Building the Kantorovich potential of five atoms on 13 sites of a square lattice

A finite lattice model has five atoms, at most one per site. The sites are A (0,0), B (0,1), C (1,1), D (2,1), E (3,1), F (4,1), G (0,2), H (1,2), J (2,2), K (3,2), L (0,3), M (1,3), P (2,3):

  A
  B C D E F
  G H J K
  L M P

The soft-core pair energy 100/(1 + r⁶/8) is rounded to w = 89, 50, 11, 6, 2, 1, 1, 0, 0, 0, 0 at squared distances r² = 1, 2, 4, 5, 8, 9, 10, 13, 16, 17, 20. The mean occupations are ρ = A 0.5, B 0.6, C 0.4, D 0.2, E 0.1, F 0.1, G 0.7, H 0.4, J 0.2, K 0.1, L 0.9, M 0.5, P 0.3. A plan is a mixture of configurations (lists of occupied sites) with these means, and V is the least mean repulsion of any plan. No quantum state with these occupations has less.

The pair energies are
   B  C  D  E  F  G  H  J  K  L  M  P
A 89 50  6  1  0 11  6  2  0  1  1  0
B    89 11  1  0 89 50  6  1 11  6  2
C       89 11  1 50 89 50  6  6 11  6
D          89 11  6 50 89 50  2  6 11
E             89  1  6 50 89  0  2  6
F                 0  1  6 50  0  0  2
G                   89 11  1 89 50  6
H                      89 11 50 89 50
J                         89  6 50 89
K                             1  6 50
L                               89 11
M                                  89

Given any potential u on the sites, call a configuration's repulsion minus its sum of u its net energy. If c is the lowest of the 1287 net energies, averaging gives V ≥ c + Σ u_i ρ_i. Start from u = 0. The lowest configuration is ADFLP, so V ≥ c = 6 + 0 + 1 + 0 + 11 + 2 + 11 + 0 + 2 + 11 = 44.

If every lowest configuration has at most k atoms in a set S, but ρ(S) > k, raising u on S by δ gains δ(ρ(S) − k), until a fuller configuration ties. Each step scans many sets for an S with a large gain. It lists the configurations that are lowest, then one that ties with them soonest and its present net energy.
1. S = ABGHL has ρ = 3.1 but gets 2 from ADFLP. ABFLP has 3 there, at 116, so δ = 72. Now u = (72, 72, 0, 0, 0, 0, 72, 72, 0, 0, 72, 0, 0), c = −100, V ≥ 123.2.
2. S = BCGLM has ρ = 3.1 but gets at most 2 from ABFLP, ADFLP. ABFLM has 3 there, at 197 − 72 − 72 − 72 = −19, so δ = 81. Now u = (72, 153, 81, 0, 0, 0, 153, 72, 0, 0, 153, 81, 0), c = −262, V ≥ 212.3.
3. S = GHM has ρ = 1.6 but gets at most 1 from ABFLM, ABFLP. AFGLM has 2 there, at 241 − 72 − 153 − 153 − 81 = −218, so δ = 44. Now u = (72, 153, 81, 0, 0, 0, 197, 116, 0, 0, 153, 125, 0), c = −306, V ≥ 238.7.
4. S = ABCGHJLMP has ρ = 4.5 but gets 4 from ABFLM, AFGLM. ACGLP has 5 there, at 230 − 72 − 81 − 197 − 153 = −273, so δ = 33. Now u = (105, 186, 114, 0, 0, 0, 230, 149, 33, 0, 186, 158, 33), c = −438, V ≥ 255.2.
5. S = HJMP has ρ = 1.4 but gets 1 from ABFLM, ACGLP, AFGLM. ABJLM has 2 there, at 261 − 105 − 186 − 33 − 186 − 158 = −407, so δ = 31. Now u = (105, 186, 114, 0, 0, 0, 230, 180, 64, 0, 186, 189, 64), c = −469, V ≥ 267.6.
6. S = BCDGH has ρ = 2.3 but gets at most 2 from ABFLM, ABJLM, ACGLP, AFGLM. ABDGM has 3 there, at 275 − 105 − 186 − 230 − 189 = −435, so δ = 34. Now u = (105, 220, 148, 34, 0, 0, 264, 214, 64, 0, 186, 189, 64), c = −537, V ≥ 277.8.
7. S = CDHJ has ρ = 1.2 but gets 1 from ABDGM, ACGLP. ADGHL has 2 there, at 310 − 105 − 34 − 264 − 214 − 186 = −493, so δ = 44. Now u = (105, 220, 192, 78, 0, 0, 264, 258, 108, 0, 186, 189, 64), c = −581, V ≥ 286.6.
8. S = BEFHJKP has ρ = 1.8 but gets 1 from ABDGM, ACGLP, ADGHL. ABHJL has 3 there, at 310 − 105 − 220 − 258 − 108 − 186 = −567, so δ = 14/2 = 7. Now u = (105, 227, 192, 78, 7, 7, 264, 265, 115, 7, 186, 189, 71), c = −588, V ≥ 292.2.
9. S = EK has ρ = 0.2 but gets none from ABDGM, ABHJL, ACGLP, ADGHL, BCFLM, BDGLP. ABEHL has 1 there, at 215 − 105 − 227 − 7 − 265 − 186 = −575, so δ = 13. Now u = (105, 227, 192, 78, 20, 7, 264, 265, 115, 20, 186, 189, 71), c = −588, V ≥ 294.8.
10. S = FGHJKLMP has ρ = 3.2 but gets at most 3 from ABDGM, ABEHL, ABHJL, ACGLP, ADGHL, BCELM, BCFLM, BCKLM, BDGLP. BFGJM has 4 there, at 218 − 227 − 7 − 264 − 115 − 189 = −584, so δ = 4. Now u = (105, 227, 192, 78, 20, 11, 268, 269, 119, 24, 190, 193, 75), c = −600, V ≥ 295.6.
11. S = ABGLM has ρ = 3.2 but gets 3 from ABHJL, ACGLP, ADGHL, BCFLM, BCKLM, BDGLP, BFGJM. ABGJM has 4 there, at 315 − 105 − 227 − 268 − 119 − 193 = −597, so δ = 3. Now u = (108, 230, 192, 78, 20, 11, 271, 269, 119, 24, 193, 196, 75), c = −609, V ≥ 296.2.
12. S = BCGH has ρ = 2.1 but gets 2 from ABGJM, ABHJL, ACGLP, ADGHL, BCFLM, BCKLM, BDGLM, BDGLP, BFGJM. BCFGM has 3 there, at 296 − 230 − 192 − 11 − 271 − 196 = −604, so δ = 5. Now u = (108, 235, 197, 78, 20, 11, 276, 274, 119, 24, 193, 196, 75), c = −619, V ≥ 296.7.
13. S = HLMP has ρ = 2.1 but gets at most 2 from ABGJM, ABHJL, ACGLP, ADGHL, BCFGM, BCFLM, BCGKM, BCKLM, BDGLM, BDGLP, BFGJM. ABHLP has 3 there, at 270 − 108 − 235 − 274 − 193 − 75 = −615, so δ = 4. Now u = (108, 235, 197, 78, 20, 11, 276, 278, 119, 24, 197, 200, 79), c = −627, V ≥ 297.1.
14. S = CGHJLM has ρ = 3.1 but gets at most 3 from ABHJL, ABHLP, ACGLP, ADGHL, BCFLM, BCKLM, BDGLM, BDGLP. AGHJL has 4 there, at 354 − 108 − 276 − 278 − 119 − 197 = −624, so δ = 3. Now u = (108, 235, 200, 78, 20, 11, 279, 281, 122, 24, 200, 203, 79), c = −636, V ≥ 297.4.
15. S = HMP has ρ = 1.2 but gets 1 from ABHJL, ACGLP, ADGHL, AGHJL, BCFLM, BCJLM, BCKLM, BDGLM. ABHLM has 2 there, at 392 − 108 − 235 − 281 − 200 − 203 = −635, so δ = 1. Now u = (108, 235, 200, 78, 20, 11, 279, 282, 122, 24, 200, 204, 80), c = −637, V ≥ 297.6.

The lowest configurations can now be mixed into ρ, and such a plan attains the bound:
probability | configuration | repulsion | sum of u
0.3 | ACGLP | 50 + 11 + 1 + 0 + 50 + 6 + 6 + 89 + 6 + 11 = 230 | 867
0.2 | BDGLM | 11 + 89 + 11 + 6 + 6 + 2 + 6 + 89 + 50 + 89 = 359 | 996
0.1 | ABHJL | 89 + 6 + 2 + 1 + 50 + 6 + 11 + 89 + 50 + 6 = 310 | 947
0.1 | AGHJL | 11 + 6 + 2 + 1 + 89 + 11 + 89 + 89 + 50 + 6 = 354 | 991
0.1 | BCKLM | 89 + 1 + 11 + 6 + 6 + 6 + 11 + 1 + 6 + 89 = 226 | 863
0.1 | BEHLM | 1 + 50 + 11 + 6 + 6 + 0 + 2 + 50 + 89 + 89 = 304 | 941
0.1 | BFGHM | 0 + 89 + 50 + 6 + 0 + 1 + 0 + 89 + 50 + 89 = 374 | 1011
Hence V = 0.3·230 + 0.2·359 + 0.1·310 + 0.1·354 + 0.1·226 + 0.1·304 + 0.1·374 = 297.6, which is 111.15 below the mean field, Σ_{i<j} w_ij ρ_i ρ_j = 408.75. Relative to that 111.15, the gap was 228% initially, 38% after step 4, 4.9% after step 8, 0.81% after step 12 and 0.18% after step 14.